40 particles with the Yukawa repulsion exp(−5r)/r in a periodic 3D cell

40 identical classical particles lie in a periodic cell of volume 40, which is the primitive cell of a bcc lattice. They and their images interact by v(r) = exp(−5r)/r. Enclose e₀, the least value of the energy per particle e.

Bounds are rounded outwards (lower ones down, upper ones up). Gaps come from the printed bounds.

The edges are 3.732, 3.732, 3.732, and the wave exp(2πik·x) with indices (n₁ n₂ n₃) has k² = q/9.283, where q = n₁² + n₂² + n₃² + n₁n₂ + n₁n₃ + n₂n₃. Take Ewald's split v = s + w with s = ∫ exp(−τr²) exp(−6.25/τ) dτ/√(πτ) over τ > π, and let a hat denote the Fourier transform. Then e = b + ½ Σ s(r) + ½ Σ m ŵ(k). The first sum is over a particle's partners and images, averaged over particles, and the second over k ≠ 0, with m = |Σ exp(2πik·x)|²/1600. The constant is b = [ŵ(0) − w(0)]/2 = 0.012788. Both sums are nonnegative, so e₀ ≥ 0.01278.

A Bravais lattice fits if its reciprocal basis has integer indices with determinant ±40. The best found are:
basis | q | first three r (partners) | ½ Σ s | ½ Σ m ŵ | e, at most
(2 1 1) (1 1 −4) (1 −4 1) | 11, 11, 11 | 1.081 (4), 1.114 (4), 1.174 (2) | 0.005284 | 0.002683 | 0.02076
(3 −1 −3) (1 3 −1) (1 0 3) | 10, 10, 13 | 1.077 (2), 1.104 (8), 1.363 (4) | 0.00553 | 0.00282 | 0.02114
(3 1 −1) (2 1 −4) (3 −3 −1) | 10, 11, 10 | 1.044 (4), 1.055 (2), 1.209 (4) | 0.00602 | 0.00295 | 0.02176
(3 −1 −3) (3 −3 1) (1 2 1) | 10, 10, 11 | 0.987 (2), 1.083 (2), 1.125 (2) | 0.006172 | 0.002971 | 0.02194
None of 304 numerical descents beats the first.

Following Delsarte and Yudin, move a function g(x) = Σ g_k cos(2πk·x)/40 from the first sum to the second. Both stay nonnegative if g lies below s summed over images and g_k ≥ −ŵ(k), and the bound rises by [g₀ − g(0)]/2. Linear programs find g, and Taylor bounds on boxes prove the inequality. Gaps are relative to the 0.00797 between b and the upper bound. Unused waves have g_k = 0, so their ½ Σ m ŵ is dropped, which is listed for the best trial on the same scale. The relaxed (dual) optimum can give an unused wave an impossible m ≤ −0.002, and the first with k² < 5.5 is named.
q up to | waves | lower bound | gap | dropped | violated | seconds
3 | 42 | 0.01367 | 89% | 34% | m(2 0 0) = −0.29 | 0.2
6 | 86 | 0.01618 | 57% | 34% | m(3 0 −1) = −0.098 | 0.3
11 | 224 | 0.01784 | 37% | 12% | m(4 1 −1) = −0.13 | 0.5
22 | 626 | 0.02015 | 7.7% | under 0.1% | m(5 1 −2) = −0.10 | 1.1
34 | 1204 | 0.02026 | 6.3% | under 0.1% | m(7 −1 −2) = −0.0081 | 3.7
45 | 1864 | 0.02026 | 6.3% | under 0.1% | m(8 −1 −2) = −0.015 | 5.1
So 0.02026 ≤ e₀ ≤ 0.02076.

Some waves of the best certificate, with m averaged over those related by symmetry (uncertified; 0 means zero within the solvers' tolerance):
indices | number | q | k | ŵ | ŵ + g_k | m, relaxed | m, trial
(1 0 0) | 12 | 1 | 0.328 | 0.0419 | 0.0553 | 0 | 0
(1 1 −1) | 6 | 2 | 0.464 | 0.0261 | 0.0341 | 0 | 0
(2 0 −1) | 24 | 3 | 0.568 | 0.0165 | 0.0207 | 0 | 0
(2 0 0) | 12 | 4 | 0.656 | 0.0106 | 0.0124 | 0 | 0
(2 1 −1) | 24 | 5 | 0.734 | 0.00684 | 0.00716 | 0 | 0
(3 −1 −1) | 8 | 6 | 0.804 | 0.00447 | 0.00388 | 0 | 0
(3 0 −1) | 48 | 7 | 0.868 | 0.00294 | 0.00198 | 0 | 0
(2 2 −2) | 6 | 8 | 0.928 | 0.00194 | 0.000856 | 0 | 0
(3 0 0) | 12 | 9 | 0.985 | 0.00129 | 0.00041 | 0 | 0
(3 1 −2) | 24 | 9 | 0.985 | 0.00129 | 0.00027 | 0 | 0
(3 1 −1) | 24 | 10 | 1.038 | 0.000863 | 1.1×10⁻⁵ | 0 | 0
(4 −1 −1) | 24 | 11 | 1.089 | 0.000579 | 0 | 0.14 | 0.25
(4 0 −2) | 24 | 12 | 1.137 | 0.000390 | 0 | 0.17 | 0.083
(3 2 −2) | 24 | 13 | 1.183 | 0.000263 | 0 | 0.18 | 0.17
(4 0 −1) | 48 | 13 | 1.183 | 0.000263 | 0 | 0.035 | 0
(4 1 −2) | 48 | 15 | 1.271 | 0.000121 | 4.5×10⁻⁵ | 0 | 0
(4 0 0) | 12 | 16 | 1.313 | 8.22×10⁻⁵ | 5.2×10⁻⁵ | 0 | 0
(4 2 −3) | 24 | 19 | 1.431 | 2.62×10⁻⁵ | 0.00016 | 0 | 0.083
Over all waves, and from unrounded values, the trial's ½ Σ (ŵ + g_k) m is 32% of the gap, with 32% from (4 2 −3), and its pairs' s − g is the rest.

The infinite fcc crystal has e = 0.02063. That lies within the enclosure, so no frustration is proved.